Free energy of the three-level solid-on-solid model on the dual martini lattice

The infinite dual martini lattice has sites A and B in each cell (x,y). The bonds are A–A(1,0), A–A(0,1), A–A(1,−1), A–B, A–B(−1,0), A–B(0,−1) and their translates, where a bare letter means cell 0. Each site has a height h = 0 to 2, with steps gᵢⱼ = |hᵢ − hⱼ|, and eᵢ is 1 at either wall (h = 0 or 2) and 0 between them. The Boltzmann weight has a factor (5/6)^gᵢⱼ for each bond and 3^eᵢ for each site. Z sums these weights on a box of N sites with free boundaries. Bound p = lim (ln Z)/N, which is −βf per site.

Bounds are rounded outwards (lower ones down, upper ones up). Gaps and percentages come from the printed numbers.

Give the states 0, 1, 2 independent probabilities (2/3, 4/27, 5/27) on A; (7/13, 2/13, 4/13) on B. By Gibbs–Bogoliubov, p is at least any state's entropy plus its mean log weight, here 0.92473 + 2.41849 ln(5/6) + 0.84900 ln 3, so p ≥ 1.4165.

Order the sites by y, then x, then letter, and write the weight as a product of one factor W per site, which depends on that site and on a few earlier ones, its shield. Summing over the last site turns its W into a number R(shield), and so on backwards, so each site multiplies Z by between min R and max R. Moving a positive factor from some sites in one W to their translates in another leaves p unchanged, and can make R more even. Each site is numbered 0, and its shield 1, 2, … is the first k of its list, but always includes those before the semicolon, with which it interacts.
A: B(−1,0), A(−1,0), A(1,−1), B(0,−1), A(0,−1); A(2,−1), B(1,−1), A(3,−1)
B: A; A(2,−1), A(1,−1), B(1,−1), A(3,−1), A(−1,0), B(2,−1), B(−1,0)
Shield states are listed up to reflecting the heights.

With nothing moved, only the sites that interact with site 0 matter.
A: W = (5/6)^(g₀₁ + g₀₂ + g₀₃ + g₀₄ + g₀₅) · 3^e₀. The 122 sums run from R(00022) = 1.4468 + 0.4019 + 1.0047 ≈ 2.853 to R(00000) = 3.0000 + 0.4019 + 0.4845 ≈ 3.886.
B: W = (5/6)^g₀₁ · 3^e₀, so R(0) = 3 + 5/6 + 25/12 = 71/12, R(1) = 2×5/2 + 1 = 6.
Hence, rounding outwards, 2.853 × 71/12 ≤ e^(2p) ≤ 3.887 × 6, and 1.413 ≤ p ≤ 1.575.

At k = 1, move factors from 2,5 of A to 0,3 of A; 1,2 of A to 0,1 of B and 4,5 of A to 0,1 of B.
A: W = (5/6)^(g₀₁ + g₀₂ + g₀₃ + g₀₄ + g₀₅) · 3^e₀ · (21/22)^(g₀₃ − g₂₅) · (19/18)^(g₁₂ + g₄₅). The 122 sums run from R(00200) = 1.898 + 0.384 + 0.698 = 2.980 to R(00001) = 2.7646 + 0.5090 + 0.5858 ≈ 3.859.
B: W = (5/6)^g₀₁ · 3^e₀ · (18/19)^(2g₀₁), so R(0) = 3.000 + 0.748 + 1.678 = 5.426, R(1) = 2×2.244 + 1 = 5.488.
Hence, rounding outwards, 2.979 × 5.426 ≤ e^(2p) ≤ 3.860 × 5.488, and 1.391 ≤ p ≤ 1.527.

Next, arbitrary moved factors are optimized for each side separately, the lower one by a local search. The upper bound is then the Markov entropy decomposition, which replaces the entropy per site by that of a site given its shield. Gaps are relative to Δ = p − 1.3448, the gain over uniformly random states, which is 0.116 at the midpoint of the best bounds.
k | shield states | p ≥ | p ≤ | gap/Δ | time
1 | 124 | 1.425 | 1.497 | 62% | 0.3 s
2 | 127 | 1.426 | 1.497 | 61% | 0.3 s
3 | 136 | 1.431 | 1.493 | 53% | 0.3 s
4 | 163 | 1.437 | 1.483 | 40% | 0.4 s
5 | 244 | 1.437 | 1.483 | 40% | 0.4 s
6 | 730 | 1.443 | 1.481 | 33% | 2 s
7 | 2,188 | 1.452 | 1.470 | 16% | 28 s
8 | 6,562 | 1.453 | 1.469 | 14% | 19 s

Adding B(1,−1) for A and B(2,−1) for B at k = 7 divides the gap by 2.1, while adding A(3,−1) for B at k = 5 doesn't change it to the digits shown. The Bethe approximation, 1.4481, lies 4.2% of Δ below the best lower bound. At k = 5, the upper bound is 1.575 with nothing moved, 1.560 with one-site factors, 1.484 with pairs and 1.483 with triples, as with all factors.

The local distribution that attains the k = 8 upper bound has, uncertified, ⟨gᵢⱼ⟩ = 0.719 and ⟨eᵢ⟩ = 0.856, against 0.806 and 0.849 in the product state. With the weight 3^(eᵢ) changed to w^(eᵢ), w = 9/4 gives p ≤ 1.229 and w = 4 gives p ≤ 1.720. As p is convex in ln w, with slope ⟨eᵢ⟩, chords to p ≥ 1.453 prove 0.77 ≤ ⟨eᵢ⟩ ≤ 0.93, averaged over sites.